Freezing one spin at a time: a lower bound for a ring of 8 sites in the Hubbard model

The eight sites have one orbital each, and the eight bonds are 1–2–…–8 and 1–8. The Hamiltonian is H = −t Σ hᵢⱼ + U Σ nᵢ↑nᵢ↓, where hᵢⱼ = Σσ (c†ᵢσ cⱼσ + h.c.) hops along a bond. Here t = 1 and U = 1, so energies are in units of t.

We bound E₀, the lowest energy of this finite lattice model with four electrons, from below using only 8×8 matrices.

Bounds are rounded outwards (lower ones down, upper ones up), unless marked “about”. Percentages come from the printed numbers.

The one-electron levels are ±2, ±1.414 (twice) and 0 (twice), so four free electrons leave an open shell, with two in the two orbitals at −1.414. Minimizing the one-body part and the interaction separately gives about −6.828. From above, the best determinant found, with Sᶻ = 1, gives −6.4534 and a Lanczos vector of spin 1 over 784 determinants gives E₀ ≤ −6.5026, a correlation energy of 0.0492.

Every multiplet has a state with two electrons of each spin. Write H = H↑ + H↓, where H↑ has the up spins' one-body terms and half of the interaction. The down electrons don't move in H↑ (a Falicov–Kimball model), so its minimum is found by freezing them on two sites, raising those by 0.5, and filling the lowest two levels. H↓ has the same minimum. There are 28 patterns, in 4 symmetry classes, and all were bounded in interval arithmetic in <0.01 s. A bond is cut if just one of its ends holds a frozen electron.

frozen on | equivalent patterns | bonds cut | moving electrons there | energy ≥
{1, 5} | 4 | 4 | 0.18 | −3.3069
{1, 2} | 8 | 2 | 0.16 | −3.3006
{1, 4} | 8 | 4 | 0.25 | −3.2728
{1, 3} | 8 | 4 | 0.30 | −3.2187

With {1, 5} frozen, the filled levels are −1.893 and −1.414, and the next is −1.186. No pattern cuts more than its four bonds. Before rounding, the filled levels add up to the table's first energy, so E₀ ≥ 2×(−3.3069) = −6.6138. That closes 66% of the distance from −6.828 to the upper bound and leaves 226% of the correlation energy. A term Σ wᵢ(nᵢ↑ − nᵢ↓) can be moved from one half to the other, but all sites are equivalent and the bound is concave in w, so that gains nothing. For other U and electron numbers N the same steps give:

U | N | a lowest pattern at w = 0 | bonds cut | E₀ ≥ | E₀ ≤ (determinant)
−4 | 4 | {1, 5} | 4 | −11.271 | −10.068
0.5 | 4 | {1, 5} | 4 | −6.713 | −6.640
2 | 4 | {1, 2} | 2 | −6.484 | −6.078
4 | 4 | {1, 2} | 2 | −6.365 | −5.406
8 | 4 | {1, 2} | 2 | −6.265 | −4.938
16 | 4 | {1, 2} | 2 | −6.195 | −4.828
1 | 2 | {1} | 2 | −3.908 | −3.874
1 | 6 | {1, 3, 6} | 6 | −8.663 | −8.531
1 | 8 | {1, 3, 5, 7} | 8 | −8.276 | −7.821
1 | 10 | {1, 2, 4, 5, 7} | 6 | −6.663 | −6.531